Bottom of the lowest band, from local energies, in a simple cubic lattice with space group Pn3̄

A particle in the infinite continuum has H = −∇² + V, where

V = C₁ − 0.2 C₂
C₁ = cos x cos y cos z
C₂ = cos(3x + y) − cos(3x − y) + cyclic

Lengths are in units of a/2π and energies of (2πħ/a)²/2m, for a cube of side a. Reciprocal vectors G = (h, j, l) have integer entries, and |G|² = h² + j² + l². Bound the least energy E₀, which is measured from V's mean. “+ cyclic” adds the two images, under x → y → z → x, of all the terms before it in its sum.

Bounds and percentage ranges are rounded outwards (lower limits down, upper ones up). Percentages come from the printed numbers.

Term by term V ≥ −(1×1 + 0.2×6) = −2.2, and subdividing the cell proves V ≥ v = −1.21. To improve on E₀ ≥ −1.21, write H = (∇ + ∇S)†·(∇ + ∇S) + ε, with S real and periodic. Here ε = V + ∇²S − |∇S|² is the local energy of exp(−S). The first term is nonnegative and annihilates exp(−S), so min ε ≤ E₀ ≤ max ε (Barta).

Build S from C₁ and C₂. Each symmetrized wave C below has −∇²C = tC, so its coefficient in ∇Cᵢ·∇Cⱼ is that in CᵢCⱼ times (tᵢ + tⱼ − t)/2.

wave | t | size at most
C₁ | 3 | 1
C₂ | 10 | 6
C₃ = cos 2x + cos 2y + cos 2z | 4 | 3
C₄ = cos(2x + 2y) + cos(2x − 2y) + cyclic | 8 | 6
C₅ = sin 2x sin 2y cos z + cyclic | 9 | 3
C₆ = cos 2x cos 2y cos 2z | 12 | 1
C₇ = sin 3x cos 2y sin z + cyclic | 14 | 3
C₈ = sin 4x sin 2y cos z + cyclic | 21 | 3
C₉ = cos 4x sin y sin 3z + cyclic | 26 | 3
C₁₀ = cos 6x + cos 6y + cos 6z | 36 | 3
C₁₁ = cos(6x + 2y) + cos(6x − 2y) + cyclic | 40 | 6

C₁² = 1/8 + (1/8) C₃ + (1/16) C₄ + (1/8) C₆, so |∇C₁|² = 3/8 + (1/8) C₃ − (1/16) C₄ − (3/8) C₆
C₁C₂ = −(1/2) C₅ − (1/2) C₈, so ∇C₁·∇C₂ = −C₅ + 2 C₈
C₂² = 3 − C₃ + 4 C₇ − 4 C₉ − C₁₀ + (1/2) C₁₁, so |∇C₂|² = 30 − 8 C₃ + 12 C₇ + 12 C₉ + 8 C₁₀ − 5 C₁₁

For S = s₁C₁ + s₂C₂, ε has mean −0.375 s₁² − 30 s₂², and its terms include C₁ times 1 − 3 s₁ and C₂ times −0.2 − 10 s₂.

The coefficients 1/3 and −0.02 would make ∇²S cancel V. Tuned for a term-by-term estimate, S = 0.33 C₁ − 0.02 C₂ gives
ε = −0.0528375 + 0.01 C₁ − 0.0104125 C₃ + 0.00680625 C₄ − 0.0132 C₅ + 0.0408375 C₆ − 0.0048 C₇ + 0.0264 C₈ − 0.0048 C₉ − 0.0032 C₁₀ + 0.002 C₁₁.
The waves add up to at most 0.29212 in size, so E₀ ≥ −0.3450.

Tuned for the true minimum, S = 0.31 C₁ − 0.019 C₂ gives
ε = −0.0468675 + 0.07 C₁ − 0.01 C₂ − 0.0091245 C₃ + 0.00600625 C₄ − 0.01178 C₅ + 0.0360375 C₆ − 0.004332 C₇ + 0.02356 C₈ − 0.004332 C₉ − 0.002888 C₁₀ + 0.001805 C₁₁.
At (0, 0, π/2), ε ≈ −0.1105, and subdivision proves −0.1254 ≤ ε ≤ 0.072 everywhere.

Since min ε is concave in S, it can be maximized numerically, and then proved by subdivision. The listed waves join S in order of their terms' sizes in the last ε above. The shortfall is measured from the upper end of −0.05369 ≤ E₀ ≤ −0.05368, which Ritz's method and a Schur complement give in 498 fully symmetric functions (the ground state is positive, so it has that symmetry).

waves in S | rounded coefficients of C₁, C₂ | E₀ ≥ | relative shortfall | time
C₁ and C₂ | 0.32, −0.020 | −0.1234 | 130% | 0.4 s
+ C₄, C₈ | 0.33, −0.020 | −0.0990 | 84% | 0.6 s
+ C₃, C₅, C₆ | 0.33, −0.020 | −0.0728 | 36% | 6.6 s
+ C₇, C₉, C₁₀, C₁₁ | 0.33, −0.020 | −0.0587 | 9.4% | 0.9 s
+ 11 more from the previous row's ε | 0.33, −0.020 | −0.0551 | 2.6% | 1.3 s

The dual of the first row minimizes the energy over densities subject only to the uncertainty relation ⟨−∇²⟩ ≥ (9/4) ⟨C₁⟩²/⟨3/8 + (1/8) C₃ − (1/16) C₄ − (3/8) C₆⟩ and those for other mixtures of C₁ and C₂. These means are uncertified:

mean of | relaxed density | ground state
C₁ | −0.19 | −0.08
C₂ | 0.23 | 0.12
−∇² | 0.11 | 0.054

Second-order perturbation theory gives −1²×(1/8)/3 − 0.2²×3/10 ≈ −0.0536667, which is provably too high, by 0.024% to 0.044% of |E₀|.